The Neumann gap of a polyomino of 25 squares

· · · · · A · · ·
· · · B C D E · ·
· · · · F G · · ·
H I J K L M N · O
P Q R S T U V W X
· · · · Y · · · ·

With ∂ψ/∂n = 0 on the boundary of these 25 unit squares, the continuum −∇² has λ₁ = 0. Bound λ₂. Where does the comparison with a graph lose?

Bounds are rounded outwards (lower ones down, upper ones up). Widths come from the printed bounds.

Let m be the mean of ψ on a square. Over adjacent pairs, Σ(m − m′)² ≤ ∫|∇ψ|², and the variance within the squares is at most ∫|∇ψ|²/π². Adding the variances between and within them gives 1/λ₂ ≤ 1/a + 1/π², where a is the gap of the squares' graph Laplacian.

Dropping DG, GM, PQ, QR, RS, ST, TU and UV leaves a tree. Join every pair of squares by its path. By Cauchy–Schwarz, 25/a is at most the largest total length of the paths through one link.

link | smaller side | sizes | each side's summed distances to it | total length
KL | HIJKPQRS | 8, 17 | 16, 45 | 8×17 + 17×16 + 8×45 = 768
LM | MNOUVWX | 7, 18 | 16, 46 | 7×18 + 18×16 + 7×46 = 736
FL | ABCDEFG | 7, 18 | 12, 50 | 7×18 + 18×12 + 7×50 = 692
JK | HIJPQR | 6, 19 | 9, 63 | 6×19 + 19×9 + 6×63 = 663
MN | NOVWX | 5, 20 | 10, 65 | 5×20 + 20×10 + 5×65 = 625
CF | ABCDE | 5, 20 | 6, 69 | 5×20 + 20×6 + 5×69 = 565
NV | OVWX | 4, 21 | 6, 85 | 4×21 + 21×6 + 4×85 = 550
IJ | HIPQ | 4, 21 | 4, 83 | 4×21 + 21×4 + 4×83 = 500
VW | OWX | 3, 22 | 3, 106 | 3×22 + 22×3 + 3×106 = 450
CD | ADE | 3, 22 | 2, 90 | 3×22 + 22×2 + 3×90 = 380
WX | OX | 2, 23 | 1, 128 | 2×23 + 23×1 + 2×128 = 325
HI | HP | 2, 23 | 1, 105 | 2×23 + 23×1 + 2×105 = 279
LT | TY | 2, 23 | 1, 66 | 2×23 + 23×1 + 2×66 = 201
OX | O | 1, 24 | 0, 151 | 24 + 151 = 175
HP | P | 1, 24 | 0, 128 | 24 + 128 = 152
AD | A | 1, 24 | 0, 113 | 24 + 113 = 137
DE | E | 1, 24 | 0, 113 | 24 + 113 = 137
IQ | Q | 1, 24 | 0, 107 | 24 + 107 = 131
BC | B | 1, 24 | 0, 94 | 24 + 94 = 118
JR | R | 1, 24 | 0, 90 | 24 + 90 = 114
TY | Y | 1, 24 | 0, 89 | 24 + 89 = 113
FG | G | 1, 24 | 0, 79 | 24 + 79 = 103
MU | U | 1, 24 | 0, 79 | 24 + 79 = 103
KS | S | 1, 24 | 0, 77 | 24 + 77 = 101

So a ≥ 25/768 and λ₂ ≥ 0.0324. The full Laplacian has the diagonal (1, 1, 3, 4, 1, 3, 3, 2, 3, 3, 3, 4, 4, 2, 1, 2, 3, 3, 3, 4, 3, 3, 2, 2, 1). With 0.111 taken off it, the pivots are 0.889, 0.889, 1.76, 2.20, 0.434, 2.02, 0.801, 1.89, 2.36, 2.47, 2.48, 2.28, 0.984, 0.873, 0.889, 1.21, 1.03, 0.596, −1.97, 7.39, 2.74, 1.78, 1.33, 0.011, 0.395. Only S's is negative, so a > 0.111 and λ₂ ≥ 0.109. From above, try a bilinear ψ with these corner values:

  ·   ·   ·   ·   ·  −7  −7   ·   ·   ·
  ·   ·   ·  −6  −6  −6  −7  −7   ·   ·
  ·   ·   ·  −6  −5  −5  −6  −7   ·   ·
 21  20  16  10   1  −3  −6  −8 −21 −20
 21  20  16  10   4  −2  −7 −11 −18 −20
 21  20  16  10   3  −1  −7 −13 −17 −19
  ·   ·   ·   ·   1   2   ·   ·   ·   ·

Summed from A to Y, ∫|∇ψ|² = (4 + 4 + 6 + 12 + 4 + 136 + 34 + 6 + 96 + 216 + 360 + 178 + 100 + 82 + 24 + 6 + 96 + 216 + 256 + 154 + 184 + 160 + 192 + 30 + 40)/6 = 1298/3, ∫ψ² = (1642 + 1192 + 1092 + 1302 + 1642 + 388 + 916 + 15132 + 11712 + 6192 + 1584 + 88 + 778 + 2344 + 14052 + 15132 + 11712 + 6192 + 1768 + 112 + 742 + 3328 + 7926 + 12336 + 70)/36 = 59687/18 and ∫ψ = 1/4. Without its mean, ψ gives λ₂ ≤ 0.131. On triangles of diameter h, Crouzeix–Raviart elements with Liu's correction, and conforming linear ones, give these lower and upper bounds:

h | edges | lower | upper | width/upper | time
1 | 168 | 0.115 | 0.131 | 12% | 10 ms
1/2 | 636 | 0.1199 | 0.1260 | 4.8% | 30 ms
1/4 | 2472 | 0.1217 | 0.1242 | 2.0% | 60 ms
1/8 | 9744 | 0.12243 | 0.12338 | 0.77% | 0.4 s (also bounding λ₃ to λ₆)

Test each step on an accurate normalized trial state, of energy 0.1229 (uncertified). Its Σ(m − m′)² is 0.112, which is 91% of that energy. Its means carry 99.0% of the norm, and their Rayleigh quotient on the graph is 0.113, against a ≈ 0.112. The largest jumps in m are 0.11 at KL, 0.11 at JK, 0.10 at VW and 0.10 at RS.